Certifying the spin gap of a seven-site cluster with 12 bonds in the Hubbard model

The seven sites have one orbital each, and the 12 bonds are 1–2–…–7, 1–3, 1–5, 2–5, 3–7, 4–6 and 4–7. The Hamiltonian is H = −t Σ hᵢⱼ + U Σ nᵢ↑nᵢ↓, where hᵢⱼ = Σσ (c†ᵢσ cⱼσ + h.c.) hops along a bond. Here t = 1 and U = 4, so energies are in units of t.

For nine electrons in this finite lattice model, E(S) is the lowest energy with total spin S. Which spin lies lowest, and by how much?

Bounds are rounded outwards (lower ones down, upper ones up). Gaps and percentages come from the rounded numbers.

The one-electron levels are −3.483, −1.547, −0.618, 0.851, 1, 1.618 and 2.179, so nine free electrons leave an open shell, with one in the orbital at 1. That level is spanned by |1⟩ − |2⟩.

S | multiplets | free electrons | E(S) ≤ (numerical eigenvector)
1/2 | 490 | −8.59 | 1.325
3/2 | 224 | −7.83 | 1.576
5/2 | 21 | −5.03 | 2.970

The trial states suggest Δ = E(3/2) − E(1/2) ≈ 0.251, but a positive lower bound on Δ needs a lower bound on E(3/2) above 1.325. We minimize ⟨H⟩ over moments for which ⟨A†B⟩ is a positive semidefinite matrix, and verify the dual solution in interval arithmetic. The sector enters as ⟨A†Z⟩ = 0 for Z = Σnᵢ − 9 and the total Sᶻ − S and S⁺, which annihilate a multiplet's top state. Operators that lead to an impossible sector are set to annihilate the state. Moments are averaged over the four permutations of the sites that preserve H. Rung 0 draws A and B from 1, cᵢσ, nᵢ, nᵢ↑nᵢ↓, cᵢ↑cᵢ↓ and the spins Sᵢ, and each later rung adds a family, all together with adjoints, spin-rotated images and i ↔ j.

rung | added | moments | seconds | E(1/2) ≥ | E(3/2) ≥ | Δ ≥ | Δ ≤
0 | – | 133 and 133 | 0.1 | −0.595 | 0.172 | −1.153 | 2.171
1 | nᵢ↓cᵢ↑ on the 7 sites | 187 and 187 | 0.1 | 0.552 | 1.173 | −0.152 | 1.024
2 | Sᶻᵢcⱼ↑ + S⁻ᵢcⱼ↓ on the 12 bonds | 526 and 526 | 0.6 | 1.096 | 1.416 | 0.091 | 0.480
3 | Sᶻᵢcₖ↑ + S⁻ᵢcₖ↓ on the 9 pairs i, k two bonds apart | 901 and 901 | 1.7 | 1.160 | 1.471 | 0.146 | 0.416
4 | c†ᵢσ cⱼσ′ and cᵢσ cⱼσ′ on the 12 bonds | 1205 and 1205 | 2.9 | 1.176 | 1.505 | 0.180 | 0.400
5 | nᵢcⱼ↑ on the 12 bonds | 1716 and 1716 | 7.4 | 1.201 | 1.531 | 0.206 | 0.375
6 | c†ⱼ↓cᵢ↑cᵢ↓ on the 12 bonds | 2395 and 2395 | 16 | 1.245 | 1.553 | 0.228 | 0.331

Rung 2 is the first to prove Δ > 0, and the last bracket is 41% as wide as the expected gap. For the other spins, a certified diagonalization gives E(5/2) ≥ 2.969. So the ground state is a doublet, and these bounds put every other spin at least 0.228 higher. Here the sectors are small enough for verified Cholesky factorizations of H − E. With the numerical eigenvectors they give 1.3247 ≤ E(1/2) ≤ 1.3248 and 1.5752 ≤ E(3/2) ≤ 1.5753, so 0.2504 ≤ Δ ≤ 0.2506. The differences of each rung's two lower bounds, 0.621, 0.320, 0.311, 0.329, 0.330 and 0.308 from rung 1 on, are only estimates. At rung 5, a rotation-invariant mixture with only ⟨S²⟩ ≥ 15/4 has 756 moments and gives E(3/2) ≥ 1.372, a loss of 0.159. Keeping Sᶻ = 3/2 but dropping the condition on S⁺ gives 1.530, a loss of 0.001.

Some uncertified moments at rung 6, beside the symmetry-averaged trial states', are:

moment | S = 1/2, optimum | S = 1/2, trial | S = 3/2, optimum | S = 3/2, trial
⟨Sᶻ₁⟩ | 0.215 | 0.271 | 0.269 | 0.268
⟨Sᶻ₃⟩ | 0.021 | 0.019 | 0.028 | 0.019
⟨Sᶻ₄⟩ | −0.015 | −0.068 | 0.238 | 0.238
⟨Sᶻ₆⟩ | 0.022 | −0.007 | 0.335 | 0.343
⟨h₁₂⟩ | 0.558 | 0.578 | 0.509 | 0.506
⟨h₁₃⟩ | 0.602 | 0.583 | 0.695 | 0.704
⟨h₃₄⟩ | 0.820 | 0.912 | 0.645 | 0.653
⟨h₃₇⟩ | 0.703 | 0.711 | 0.561 | 0.559
⟨h₄₆⟩ | 0.304 | 0.213 | 0.558 | 0.562
⟨h₆₇⟩ | 0.961 | 1.106 | 0.373 | 0.357
electrons per orbital at −0.618 | 1.920 | 1.931 | 1.885 | 1.895
electrons per orbital at 0.851 | 1.510 | 1.684 | 1.012 | 1.004
electrons per orbital at 1.000 | 1.003 | 1.000 | 1.000 | 1.000
electrons per orbital at 1.618 | 0.395 | 0.269 | 0.994 | 1.016
electrons per orbital at 2.179 | 0.259 | 0.220 | 0.185 | 0.160

For other values of U the first rungs give these lower bounds on Δ.

U | E(1/2) ≤ | E(3/2) ≤ | difference | rung 1 | rung 2 | rung 3 | rung 4 | rung 5 | rung 6
−8 | −36.325 | −30.238 | 6.087 | 5.529 | 5.636 | 5.766 | 5.882 | 5.969 | 6.054
−2 | −14.706 | −13.101 | 1.605 | 1.475 | 1.527 | 1.556 | 1.585 | 1.597 | 1.603
1 | −5.894 | −5.339 | 0.555 | 0.513 | 0.539 | 0.545 | 0.551 | 0.553 | 0.554
2 | −3.363 | −2.952 | 0.411 | 0.260 | 0.353 | 0.376 | 0.392 | 0.401 | 0.408
8 | 9.960 | 10.086 | 0.126 | −0.575 | −0.162 | −0.081 | −0.033 | 0.012 | 0.045
16 | 26.314 | 26.435 | 0.121 | −0.781 | −0.264 | −0.177 | −0.120 | −0.056 | −0.021